How much charge puts NeH¹⁰⁺'s 4fφ level at −3.125?

An electron in ℝ³ has H = −½Δ − λ(10/r_A + 1/r_B) in atomic units, with A and B fixed 0.4 apart. 4fφ is the lowest level with axial angular momentum 3. We enclose the coupling λ at which its energy is −3.125.

Bounds are rounded outwards (lower ones down, upper ones up), and the denominator ⟨P·WP⟩ is rounded down. Gaps come from the printed bounds.

Put ξ = (r_A+r_B)/0.4, η = (r_B−r_A)/0.4 and ψ = (x+iy)³e^(−0.5ξ)P(ξ,η), with AB along z. Times 2r_Ar_B, the equation becomes LP = λWP, with W = 4.4ξ + 3.6η ≥ 0.8 and
LP = −(ξ²−1)(P_ξξ − P_ξ) − 8ξ(P_ξ − 0.5P) − (1−η²)(P_ηη − 0.25P) + 8ηP_η.
L is symmetric for the weight [(ξ²−1)(1−η²)]³e^(−ξ), under which ξ and η are independent, with ⟨ξ⟩ = 266/37, ⟨ξ²⟩ = 2165/37, ⟨η²⟩ = 1/9, ⟨η⁴⟩ = 1/33, ⟨η⁶⟩ = 5/429 and ⟨η⁸⟩ = 7/1287.

λ is the lowest eigenvalue of this problem, and Temple's bound needs a floor ρ under the second. The values of 1/λ are the eigenvalues of the attraction relative to −½Δ + 3.125. For one charge Z they are (2/5)Z times 1/4 (once), 1/5, 1/6, …, from hydrogen's levels at m = 3. By Weyl's inequality, the sum's second is at most A's second plus B's first. So 1/λ₂ ≤ (4)(1/5) + (2/5)(1/4), and ρ = 10/9 will do. Adding the two top ones already gives λ ≥ 10/11.

L acts as
L(1) = 0.25 + 4ξ − 0.25η²,
L(η) = 8.25η + 4ξη − 0.25η³,
L(η²) = −2 + 18.25η² + 4ξη² − 0.25η⁴,
so P = 12 + 5η + η² has LP = 1 + 48ξ + 41.25η + 20ξη + 15.25η² + 4ξη² − 1.25η³ − 0.25η⁴ and WP = 52.8ξ + 43.2η + 22ξη + 18η² + 4.4ξη² + 3.6η³.
Then ⟨P·LP⟩/⟨P·WP⟩ ≈ 4353.9490/4777.3407, the mean, is between 0.911375 and 0.911376, so λ ≤ 0.911376. The residual f = LP − 0.91WP is
1 − 0.048ξ + 1.938η − 0.02ξη − 1.13η² − 0.004ξη² − 4.526η³ − 0.25η⁴.
Averaged over η, f² is about 0.9038 − 0.08694ξ + 0.002392ξ², and its exact coefficients give ⟨f²⟩ ≤ 0.419. The variance is at most ⟨f²/W⟩/⟨P·WP⟩, and W ≥ 0.8 puts that under 0.419/(0.8×4777.3407) ≤ 0.000110. Temple's bound, mean − variance/(ρ − mean), is λ ≥ 0.911375 − 0.000110/(10/9 − 0.911376) ≥ 0.91082.

Goerisch's device recovers what W ≥ 0.8 wastes: for any polynomial w, ⟨f²/W⟩ ≤ 2⟨fw⟩ − ⟨Ww²⟩ + ⟨(f−Ww)²⟩/0.8. From 0.524 at w = 0, the best w of degrees (0,1) in ξ and η gives 0.251 (λ ≥ 0.911111), (1,2) gives 0.118 (λ ≥ 0.911251), (1,4) gives 0.0412 (λ ≥ 0.911331), (2,6) gives 0.0231 (λ ≥ 0.911350) and (4,8) gives 0.0173 (λ ≥ 0.911356).

At w = 0, dropping any term but the 12 from 12 + 5η + η² leaves [0.650, 0.917] without 5η and [0.9017, 0.9115] without η².

Lehmann's method maximizes Temple's bound over all P of given degrees in ξ and η, still with ρ = 10/9. The small w has the same degrees as P, and the large w, which the gap refers to, one more in ξ and two more in η. Each row raises whichever degree turns out to help more.
degrees | λ ≥ (small w) | λ ≥ (large w) | λ ≤ | gap/λ | time
(0,0) | 0.670 | 0.902 | 0.917 | 1.6% | 1 ms
(0,1) | 0.90471 | 0.91100 | 0.91146 | 0.050% | 2 ms
(0,2) | 0.911165 | 0.911342 | 0.911375 | 0.0036% | 3 ms
(1,2) | 0.911306 | 0.911361 | 0.911372 | 0.0012% | 7 ms
(2,2) | 0.9113245 | 0.9113665 | 0.9113717 | 0.00057% | 20 ms
(2,3) | 0.9113647 | 0.9113690 | 0.9113712 | 0.00024% | 30 ms
(3,3) | 0.91136883 | 0.91137033 | 0.91137109 | 8.3×10⁻⁵% | 50 ms
(4,3) | 0.91137003 | 0.91137076 | 0.91137108 | 3.5×10⁻⁵% | 80 ms
(5,3) | 0.91137044 | 0.91137093 | 0.91137107 | 1.5×10⁻⁵% | 0.1 s

By scaling, charges 10 and 1 at the distance 0.4λ have the energy (−3.125)/λ². By the virial theorem, distance times energy falls as they part, so NeH¹⁰⁺ at 0.4 has 4fφ below (−3.125)/0.911372 ≤ −3.428.